The order of the low levels of NBe⁹⁺ at R = 0.3 bohr

Two electrons move in the continuum around fixed nuclei: N and Be are a distance R apart, where R = 0.3. In atomic units Ĥ = h₁ + h₂ + 1/r₁₂, with h = −∇²/2 − 7/r_N − 4/r_Be. Energies omit the nuclear repulsion, 28/0.3 ≈ 93.333. The point group is C∞v, of whose rotations about the z axis only multiples of 45° are used to sort the states. Levels are numbered 1¹Σ⁺, 2¹Σ⁺, … in each sector. How much of their order can be proved?

Bounds are rounded outwards (lower ones down, upper ones up). Gaps come from the printed numbers.

The states of h below −3.1 are counted by the eigenvalues above 1 of its Birman–Schwinger kernel. Expanding that in 1300 Sturmians, with a bound on the rest, shows that eigenvalue number 31 is at most 0.913, so there are only 30: 10×σ + 6×π + 3×δ + φ. Gaussian orbitals |i⟩ approximate those, and 3×π + 3×σ + δ more allow for correlation. Bounds on their residuals prove h ≥ Σ eᵢ|i⟩⟨i| − 3.1(1 − P), where P projects on all 41. These are the main ones used below, with their radius about the centre of charge, their mean inverse distance from each kind of centre (which shows where they sit) and their e:

orbital | √⟨r²⟩ | ⟨1/r_N⟩ | ⟨1/r_Be⟩ | e
1σ | 0.240 | 6.90 | 4.00 | −38.578
2σ | 0.422 | 3.34 | 4.22 | −18.570
1π | 0.559 | 2.33 | 2.17 | −13.579
3σ | 0.746 | 2.08 | 1.64 | −11.829
4σ | 1.1 | 1.33 | 1.51 | −7.498
5σ | 0.98 | 1.31 | 1.33 | −6.968
2π | 1.0 | 1.25 | 1.26 | −6.813
1δ | 1.1 | 1.16 | 1.14 | −6.533
3π | 1.3 | 1.10 | 1.05 | −6.263
6σ | 1.5 | 1.01 | 0.87 | −5.683

Without repulsion a configuration has its bare energy, the sum of its e. A state with an electron outside P is only known to lie above −38.578 − 3.1 = −41.678, a ceiling on every bound from these orbitals. Bazley's projection restores part of the repulsion: by Cauchy–Schwarz, 1/r₁₂ is at least the operator that is (Q r₁₂ Q)⁻¹ on a set Q of configurations and 0 elsewhere, so that replacement lowers every level. Here Q holds all 1681 products, and the true Ĥ in the same space gives upper bounds (21 s). Each gap is relative to the level's distance below the one-electron ion at −38.575.

level | leading configuration (uncertified) | its bare energy | lower | upper | gap
1¹Σ⁺ | (1σ)² over 99% | −38.578 − 38.578 = −77.156 | −73.141 | −72.807 | 0.98%
1³Σ⁺ | 1σ 2σ over 99% | −38.578 − 18.570 = −57.148 | −54.886 | −54.833 | 0.33%
2¹Σ⁺ | 1σ 2σ 99% | −38.578 − 18.570 = −57.148 | −54.095 | −53.829 | 1.7%
1³Π | 1σ 1π over 99% | −38.578 − 13.579 = −52.157 | −50.194 | −50.163 | 0.27%
1¹Π | 1σ 1π 98% | −38.578 − 13.579 = −52.157 | −49.901 | −49.807 | 0.84%
2³Σ⁺ | 1σ 3σ over 99% | −38.578 − 11.829 = −50.407 | −48.847 | −48.821 | 0.25%
3¹Σ⁺ | 1σ 3σ 98% | −38.578 − 11.829 = −50.407 | −48.620 | −48.518 | 1.0%
3³Σ⁺ | 1σ 4σ 98% | −38.578 − 7.498 = −46.076 | −44.979 | −44.941 | 0.60%
4¹Σ⁺ | 1σ 4σ 97% | −38.578 − 7.498 = −46.076 | −44.874 | −44.781 | 1.5%
4³Σ⁺ | 1σ 5σ 98% | −38.578 − 6.968 = −45.546 | −44.365 | −44.310 | 0.96%
5¹Σ⁺ | 1σ 5σ 98% | −38.578 − 6.968 = −45.546 | −44.349 | −44.286 | 1.1%
2³Π | 1σ 2π 98% | −38.578 − 6.813 = −45.391 | −44.246 | −44.202 | 0.78%
2¹Π | 1σ 2π 98% | −38.578 − 6.813 = −45.391 | −44.235 | −44.184 | 0.91%
1³Δ | 1σ 1δ 98% | −38.578 − 6.533 = −45.111 | −44.025 | −43.988 | 0.68%
1¹Δ | 1σ 1δ 98% | −38.578 − 6.533 = −45.111 | −44.019 | −43.979 | 0.74%
3³Π | 1σ 3π 98% | −38.578 − 6.263 = −44.841 | −43.867 | −43.845 | 0.42%
3¹Π | 1σ 3π 96% | −38.578 − 6.263 = −44.841 | −43.797 | −43.753 | 0.85%
5³Σ⁺ | 1σ 6σ 98% | −38.578 − 5.683 = −44.261 | −43.433 | −43.403 | 0.62%

The same calculation puts every other level at −43.370 or above, so exactly 5·1 + 4·2 + 5·3 + 4·6 = 52 states lie lower, counting each level's spin and spatial degeneracy. The proved order is 1¹Σ⁺ < 1³Σ⁺ < 2¹Σ⁺ < 1³Π < 1¹Π < 2³Σ⁺ < 3¹Σ⁺ < 3³Σ⁺ < 4¹Σ⁺ < {4³Σ⁺, 5¹Σ⁺} < {2³Π, 2¹Π} < {1³Δ, 1¹Δ} < 3³Π < 3¹Π < 5³Σ⁺, with overlapping enclosures in braces.

Separate Temple–Lehmann bounds with correlated Gaussians narrow 1¹Σ⁺ to [−72.8191210, −72.8190981], 1³Σ⁺ to [−54.838775, −54.838300], 2¹Σ⁺ to [−53.84912, −53.84854], 1³Π to [−50.167627, −50.166669] and 3¹Σ⁺ to [−48.53431, −48.53339].

Where one configuration makes up at least half of both a triplet and a singlet of the same symmetry, the best of these enclosures test Hund's rule. The means are those of the pure configuration in each spin:

configuration | levels | ⟨r₁₂⟩ | ⟨1/r₁₂⟩ | singlet − triplet | lower level
1σ 2σ | 1³Σ⁺, 2¹Σ⁺ | 0.501, 0.406 | 2.34, 3.44 | [0.989180, 0.990235] | triplet
1σ 1π | 1³Π, 1¹Π | 0.584, 0.533 | 2.04, 2.47 | [0.265669, 0.360627] | triplet
1σ 3σ | 2³Σ⁺, 3¹Σ⁺ | 0.725, 0.711 | 1.61, 1.96 | [0.28669, 0.31361] | triplet
1σ 4σ | 3³Σ⁺, 4¹Σ⁺ | 1.07, 1.06 | 1.16, 1.31 | [0.067, 0.198] | triplet
1σ 5σ | 4³Σ⁺, 5¹Σ⁺ | 0.940, 0.938 | 1.27, 1.31 | [−0.039, 0.079] | undecided
1σ 2π | 2³Π, 2¹Π | 0.968, 0.966 | 1.23, 1.25 | [−0.033, 0.062] | undecided
1σ 1δ | 1³Δ, 1¹Δ | 1.01, 1.01 | 1.16, 1.17 | [−0.031, 0.046] | undecided
1σ 3π | 3³Π, 3¹Π | 1.25, 1.24 | 1.02, 1.12 | [0.048, 0.114] | triplet